Does a stack of four dielectric layers reflect at every angle up to 90°?

An infinite stack of period 1 has thicknesses d = 0.5, 0.1, 0.2 and 0.2 and permittivities ε = 16, 4, 8 and 20. Let ν be the period over the vacuum wavelength, and λ = (2πν)². Light that has angle θ in vacuum obeys −(p u′)′ = λ w u, with p = 1 and w = ε − sin²θ for TE waves, or p = 1/ε and w = 1 − sin²θ/ε for TM waves. The first gap runs from ν₁ to ν₂. Is any frequency in it for both polarizations and all θ ≤ 90°?

Bounds are rounded outwards (lower ones down, upper ones up). Percentages come from the printed numbers.

As θ grows w falls, so by min–max every edge rises, and only ν₂ at 0° and ν₁ at 90° matter. At 0° the two polarizations have the same bands, so start there with TE. The edges are the two lowest antiperiodic eigenvalues λⱼ = 1/xⱼ, and by Hadamard's theorem the period's transfer matrix has (2 + tr T)/4 = Π(1 − λxⱼ). A layer with r = d/p, m = wd and φ² = λrm multiplies (u, pu′) by [[cos φ, r sin φ/φ], [−λm sin φ/φ, cos φ]]. The running product T is a power series with exact rational coefficients, shown here cut short and rounded:

through layer | r | m | T₁₁ | T₁₂ | T₂₁ | T₂₂
1 | 0.5 | 8 | 1 − 2λ + 0.66667λ² | 0.5 − 0.33333λ | −8λ + 5.3333λ² | 1 − 2λ + 0.66667λ²
2 | 0.1 | 0.4 | 1 − 2.82λ + 1.2454λ² | 0.6 − 0.544λ | −8.4λ + 6.296λ² | 1 − 2.22λ + 0.8414λ²
3 | 0.2 | 1.6 | 1 − 4.66λ + 3.0497λ² | 0.8 − 1.0947λ | −10λ + 12.237λ² | 1 − 3.34λ + 2.1225λ²
4 | 0.2 | 4 | 1 − 7.06λ + 7.6545λ² | 1 − 2.1093λ | −14λ + 35.411λ² | 1 − 6.94λ + 8.2905λ²

The full, unrounded product has
(2 + tr T)/4 ≈ 1 − 3.5 λ + 3.986233 λ² − 1.796953 λ³ + 0.4324303 λ⁴ − 0.06465156 λ⁵ + …

The xⱼ are the Green's operator's eigenvalues, all positive, and Newton's identities give its traces sₙ = Σ xⱼⁿ:
s₁ = Σr Σm/4 = 1×14/4 = 3.5
s₂ ≈ 3.5 s₁ − 3.986233 × 2 ≈ 4.277534
s₃ ≈ 3.5 s₂ − 3.986233 s₁ + 1.796953 × 3 ≈ 6.410413
s₄ ≈ 3.5 s₃ − 3.986233 s₂ + 1.796953 s₁ − 0.4324303 × 4 ≈ 9.944813
s₅ ≈ 3.5 s₄ − 3.986233 s₃ + 1.796953 s₂ − 0.4324303 s₁ + 0.06465156 × 5 ≈ 15.74972

Since x₁ ≤ s₁, ν₁ ≥ 0.0850 (Lyapunov, Krein). The ratio sₙ/sₙ₋₁ bounds x₁ from below, being a weighted mean of the xⱼ. Likewise the roots of (s₃ − xs₂)(s₅ − xs₄) = (s₄ − xs₃)² are Ritz values, and bound x₁ and x₂ from below. From these s₂ to s₅, x² − 2.50339x + 1.42675 ≈ 0, so x₁ ≥ 1.6258 and x₂ ≥ 0.877. Each leaves less of s₅ for the other: x₁⁵ + x₂⁵ ≤ s₅, with x₂ ≤ x₁, gives x₁ ≤ 1.7241 and x₂ ≤ 1.35. The exact traces confirm all four. Without rounding, in terms of ν = 1/(2π√x), and ending at other traces, against a true gap of about 0.023746 (uncertified, from the roots of 2 + tr T):

last trace | ν₁ | ν₂ | share of the gap proved
1 | ≥ 0.0850 | ≥ 0.120 | none
2 | [0.110, 0.144] | ≥ 0.131 | none
3 | [0.116, 0.131] | ≥ 0.132 | 4.21%
4 | [0.1194, 0.1275] | [0.133, 0.337] | 23.2%
5 | [0.1212, 0.1249] | [0.137, 0.170] | 51.0%
6 | [0.12248, 0.12306] | [0.1436, 0.1492] | 86.5%
7 | [0.122701, 0.122757] | [0.14602, 0.14682] | 98.0%
8 | [0.1227225, 0.1227277] | [0.14641, 0.14652] | 99.7%
9 | [0.1227244, 0.1227250] | [0.146462, 0.146477] | 99.96%

For TM at 90°:

through layer | r | m | T₁₁ | T₁₂ | T₂₁ | T₂₂
1 | 8 | 0.46875 | 1 − 1.875λ + 0.58594λ² | 8 − 5λ | −0.46875λ + 0.29297λ² | 1 − 1.875λ + 0.58594λ²
2 | 0.4 | 0.075 | 1 − 2.0775λ + 0.732225λ² | 8.4 − 5.872λ | −0.54375λ + 0.441λ² | 1 − 2.49λ + 0.9921λ²
3 | 1.6 | 0.175 | 1 − 3.0875λ + 1.7725λ² | 10 − 11.107λ | −0.71875λ + 0.88885λ² | 1 − 4.1λ + 2.4402λ²
4 | 4 | 0.19 | 1 − 6.3425λ + 6.8894λ² | 14 − 31.813λ | −0.90875λ + 1.7727λ² | 1 − 6.38λ + 6.3732λ²

The full, unrounded product has
(2 + tr T)/4 ≈ 1 − 3.180625 λ + 3.31565 λ² − 1.37146 λ³ + 0.303075 λ⁴ − 0.0416273 λ⁵ + …

s₁ = Σr Σm/4 = 14×0.90875/4 = 3.180625
s₂ ≈ 3.180625 s₁ − 3.31565 × 2 ≈ 3.48508
s₃ ≈ 3.180625 s₂ − 3.31565 s₁ + 1.37146 × 3 ≈ 4.65327
s₄ ≈ 3.180625 s₃ − 3.31565 s₂ + 1.37146 s₁ − 0.303075 × 4 ≈ 6.39480
s₅ ≈ 3.180625 s₄ − 3.31565 s₃ + 1.37146 s₂ − 0.303075 s₁ + 0.0416273 × 5 ≈ 8.93466

From these s₂ to s₅, x² − 2.1805x + 1.0765 ≈ 0, so x₁ ≥ 1.4251 and x₂ ≥ 0.755. Then x₁ ≤ 1.5410 and x₂ ≤ 1.26. The exact traces confirm all four. Without rounding, in terms of ν = 1/(2π√x), and ending at other traces, against a true gap of about 0.020633:

last trace | ν₁ | ν₂ | share of the gap proved
1 | ≥ 0.0892 | ≥ 0.126 | none
2 | [0.116, 0.153] | ≥ 0.138 | none
3 | [0.123, 0.138] | ≥ 0.138 | none
4 | [0.1262, 0.1355] | [0.140, 0.383] | 21.8%
5 | [0.1282, 0.1334] | [0.142, 0.184] | 41.7%
6 | [0.1300, 0.1312] | [0.1479, 0.1548] | 80.9%
7 | [0.13048, 0.13060] | [0.15063, 0.15161] | 97.1%
8 | [0.130528, 0.130540] | [0.15109, 0.15123] | 99.6%
9 | [0.1305329, 0.1305340] | [0.151157, 0.151174] | 99.95%

So ν₁ at 90° lies in [0.1305329, 0.1305340] for TM, and nine traces likewise put it in [0.12659, 0.12660] for TE, against [0.146462, 0.146477] for ν₂ at 0°. Hence 0.1305340 < ν < 0.146462 is in the gap throughout, which is 67% of the gap proved at 0°.